Three lower bounds compared for a hindered plane rotor

(a) A plane rotor has H = −d²/dθ² + V with V = (1/2) cos θ + (1/20) cos 3θ, on 2π-periodic functions and in units of its rotational constant. E₀ is its lowest energy. Bound E₀ by a solvable potential, by a factorization and by Temple's inequality.
(b) As in (a), with V = (1/2) cos θ + (1/5) cos 3θ.

Bounds are rounded outwards (lower ones down, upper ones up), and energy variances are rounded up. Gaps, percentages and ratios of misses come from the rounded numbers as printed.

(a) The ground state has no node, so work among states even in θ. With c = cos θ ∈ [−1, 1], V = c³/5 + 7c/20.

Without V, level n is n². Since
  V + 11/20 = c³/5 + 7c/20 + 11/20 = (c + 1)[(1/5)(c − 1/2)² + 1/2] ≥ 0
min–max gives E₀ ≥ −11/20.

For real W(θ), integrating ‖ψ′ + Wψ‖² by parts gives H = A†A + U, with A = d/dθ + W and U = V + W′ − W². As A†A ≥ 0, E₀ ≥ inf U, and a number lies under U if the difference can be written with no negative term. With W = a sin θ, U = c³/5 + a²c² + (a + 7/20)c − a², and inf U is largest near a = −0.393. For W = −(2/5) sin θ,
  W′ = −2c/5 and W² = 4/25 − 4c²/25
  U = c³/5 + 4c²/25 − c/20 − 4/25
  U + 1/6 = c³/5 + 4c²/25 − c/20 + 1/150 = (c − 1/8)²(c/5 + 21/100) + (13/3840 − c/1600) ≥ 0
so E₀ ≥ −1/6 > −0.16667.

Let E₁ be the next level in this sector. Without V, level n is n². Since
  V + 11/20 = c³/5 + 7c/20 + 11/20 = (c + 1)[(1/5)(c − 1/2)² + 1/2] ≥ 0
min–max gives E₁ ≥ 1 − 11/20 = 9/20 > 5/12. If E₁ ≥ ρ, then (H − E₀)(H − ρ) ≥ 0, so a state of mean energy η < ρ and variance σ² gives Temple's bounds η − σ²/(ρ − η) ≤ E₀ ≤ η.

For ψ = 1 − c/2 + c²/12, Hψ = c⁵/60 − c⁴/10 + 11c³/48 + 19c²/120 − 3c/20 − 1/6. Averaging over the normalized measure, ⟨cⁿ⁺²⟩/⟨cⁿ⟩ = (n + 1)/(n + 2) and odd moments vanish, so ⟨c²⟩ = 1/2, ⟨c⁴⟩ = 3/8, ⟨c⁶⟩ = 5/16, ⟨c⁸⟩ = 35/128 and ⟨c¹⁰⟩ = 63/256. Then
  ‖ψ‖² = ⟨c⁴/144 − c³/12 + 5c²/12 − c + 1⟩ = 1/384 + 5/24 + 1 = 155/128
  (ψ, Hψ) = ⟨c⁷/720 − c⁶/60 + 247c⁵/2880 − 29c⁴/144 + 11c³/80 + 79c²/360 − c/15 − 1/6⟩ = −1/192 − 29/384 + 79/720 − 1/6 = −793/5760
  ‖Hψ‖² = ⟨c¹⁰/3600 − c⁹/300 + 127c⁸/7200 − 73c⁷/1800 + 913c⁶/57600 + 1397c⁵/14400 − 149c⁴/14400 − 223c³/1800 − 109c²/3600 + c/20 + 1/36⟩ = 7/102400 + 889/184320 + 913/184320 − 149/38400 − 109/7200 + 1/36 = 381/20480
so η = (−793/5760)/(155/128) = −793/6975 and σ² = (381/20480)/(155/128) − (793/6975)² < 0.00244. Thus E₀ ≥ −793/6975 − 0.00244/(5/12 + 793/6975) > −0.11830.

So −0.11830 ≤ E₀ ≤ −0.11369, a gap of 1.1% of the zero-point energy (0.436). Numerically (uncertified) E₀ ≈ −0.114252. On the same scale the lower bounds −0.55000, −0.16667 and −0.11830 miss it by 100%, 12% and 0.93%, and the upper by 0.13%. Here Temple's inequality comes 0.052418/0.004048 ≈ 13 times closer than the factorization.

(b) With c = cos θ ∈ [−1, 1], V = 4c³/5 − c/10.

Without V, level n is n². Since
  V + 7/10 = 4c³/5 − c/10 + 7/10 = (c + 1)[(4/5)(c − 1/2)² + 1/2] ≥ 0
min–max gives E₀ ≥ −7/10.

With W = (bc² + a) sin θ, U = b²c⁶ + (2ab − b²)c⁴ + (3b + 4/5)c³ + (a² − 2ab)c² + (a − 2b − 1/10)c − a², and inf U is largest near a = −0.363 and b = −0.209. For W = (−9c²/40 − 3/8) sin θ,
  W′ = 3c/40 − 27c³/40 and W² = −81c⁶/1600 − 189c⁴/1600 + 9c²/320 + 9/64
  U = 81c⁶/1600 + 189c⁴/1600 + c³/8 − 9c²/320 − c/40 − 9/64
  U + 3/20 = (c + 2/3)²[(c − 1/3)²[(81/1600)(c − 1/3)² + 37/800] + (169/1600)(c − 10/39)²] + (161/43200 − c/1200) ≥ 0
so E₀ ≥ −3/20 = −0.15.

Without V, level n is n². Since
  V + 7/10 = 4c³/5 − c/10 + 7/10 = (c + 1)[(4/5)(c − 1/2)² + 1/2] ≥ 0
min–max gives E₁ ≥ 1 − 7/10 = 3/10.

For ψ = 1 − c/2, Hψ = −2c⁴/5 + 4c³/5 + c²/20 − 3c/5. Averaging over the normalized measure, ⟨cⁿ⁺²⟩/⟨cⁿ⟩ = (n + 1)/(n + 2) and odd moments vanish, so ⟨c²⟩ = 1/2, ⟨c⁴⟩ = 3/8, ⟨c⁶⟩ = 5/16 and ⟨c⁸⟩ = 35/128. Then
  ‖ψ‖² = ⟨c²/4 − c + 1⟩ = 1/8 + 1 = 9/8
  (ψ, Hψ) = ⟨c⁵/5 − 4c⁴/5 + 31c³/40 + 7c²/20 − 3c/5⟩ = −3/10 + 7/40 = −1/8
  ‖Hψ‖² = ⟨4c⁸/25 − 16c⁷/25 + 3c⁶/5 + 14c⁵/25 − 383c⁴/400 − 3c³/50 + 9c²/25⟩ = 7/160 + 3/16 − 1149/3200 + 9/50 = 167/3200
so η = (−1/8)/(9/8) = −1/9 and σ² = (167/3200)/(9/8) − (1/9)² < 0.0341. Thus E₀ ≥ −1/9 − 0.0341/(3/10 + 1/9) > −0.195.

So −0.150 ≤ E₀ ≤ −0.111, a gap of 6.7% of the zero-point energy (0.583). Numerically (uncertified) E₀ ≈ −0.1174. On the same scale the lower bounds −0.700, −0.150 and −0.195 miss it by 100%, 5.6% and 13%, and the upper by 1.1%. Here the factorization comes 0.0776/0.0326 ≈ 2.4 times closer than Temple's inequality.